Stability against breakup of a biexciton with hole masses 10 and 2 and electron masses 2 and 1

Four point charges move in continuous three-dimensional space, with H = Σ pᵢ²/2mᵢ + Σᵢ<ⱼ qᵢqⱼ/rᵢⱼ and ħ = 1. Particles 1 to 4 have charges +1, +1, −1, −1 and masses 10, 2, 2, 1. E is the bottom of the spectrum, at zero total momentum. Labels such as 13 name groups of particles. Is there a bound state, and by how much?

All bounds are rounded outwards (lower ones down, upper ones up). Percentages come from the printed numbers and, except the first trial function's, are rounded down.

By the HVZ theorem the continuum starts at the lowest breakup into two fragments. A trial energy proves binding only against lower bounds on those. A fragment with no attraction counts as 0, and a pair with attraction −g/r and ν = 1/mᵢ + 1/mⱼ has −g²/(2ν). Triples are bounded below by a verified local energy (Barta) or by their pairs. Upper bounds come from Gaussians or from their own breakups. Rounded outwards:
13: g = 1, ν = 0.6, energy [−0.833334, −0.833333]
14: g = 1, ν = 1.1, energy [−0.454546, −0.454545]
23: g = 1, ν = 1, energy −0.5
24: g = 1, ν = 1.5, energy [−0.333334, −0.333333]
123: [−0.835210, −0.833333], not shown to be below its pair 13
124: [−0.456390, −0.454545], not shown to be below its pair 14
134: [−0.834810, −0.833333], not shown to be below its pair 13
234: [−0.500780, −0.500000], not shown to be below its pair 23

The breakups are:
fragments | their charges | energy
13 + 24 | 0, 0 | [−1.166668, −1.166666]
14 + 23 | 0, 0 | [−0.954546, −0.954545]
134 + 2 | −1, +1 | [−0.834810, −0.833333]
123 + 4 | +1, −1 | [−0.835210, −0.833333]
234 + 1 | −1, +1 | [−0.500780, −0.500000]
124 + 3 | +1, −1 | [−0.456390, −0.454545]
12 + 34 | +2, −2 | 0
The lowest is 13 + 24.

A first trial function is exp(−Σ aᵢⱼrᵢⱼ²), with a₁₃ = 0.79, a₁₄ = 0.0016, a₂₃ = 0.0019, a₂₄ = 0.12 and the rest zero. Its kinetic energy is (3/2)Σaν ≈ (3/2)(0.79 × 0.6 + 0.0016 × 1.1 + 0.0019 × 1 + 0.12 × 1.5) ≈ 0.986. Each ⟨1/r⟩ is √(8/(πΩ)), where Ω is the pair's resistance in a network of conductances aᵢⱼ: Ω₁₂ = 287.8, Ω₁₃ = 1.264, Ω₁₄ = 288.5, Ω₂₃ = 287.7, Ω₂₄ = 8.274, Ω₃₄ = 288.4. The potential energy is 0.09406 − 1.419 − 0.09395 − 0.09408 − 0.5548 + 0.09397 ≈ −1.974. The total, about −0.988, is 15% short of −1.166668.

Sums of such Gaussians, with every aᵢⱼ locally optimized as a random search adds terms, under a growing cap on their widths, give in ball arithmetic the upper bounds U. Margins are relative, and rounded down.
Gaussians | U | margin below −1.166668 | seconds
1 | −0.9867 | −15.5% | 0.03
3 | −1.1276 | −3.35% | 0.2
8 | −1.1618 | −0.418% | 0.5
20 | −1.165770 | −0.0770% | 1.2
60 | −1.166525 | −0.0123% | 2.8
200 | −1.166711 | 0.00368% | 11
With one Gaussian, this search didn't improve on the function above.

U first passes −1.166668 with 200 Gaussians. The system is bound, by at least 4.30×10⁻⁵. A separate splitting of H into triples gives E ≥ −1.2804, so the binding energy is at most 0.114.

In the last trial state (⟨1/r⟩ is rounded so as to raise the energy, and ⟨r⟩ is uncertified):
pairs | qᵢqⱼ | ⟨1/r⟩ | ⟨r⟩ | ⟨r⟩ of the pair alone
12 | +1 | 0.095288 | 28.5 | –
13 | −1 | 1.6571 | 0.908 | 0.900
14 | −1 | 0.099133 | 28.6 | 1.65
23 | −1 | 0.10067 | 28.5 | 1.50
24 | −1 | 0.66479 | 2.25 | 2.25
34 | +1 | 0.093070 | 28.6 | –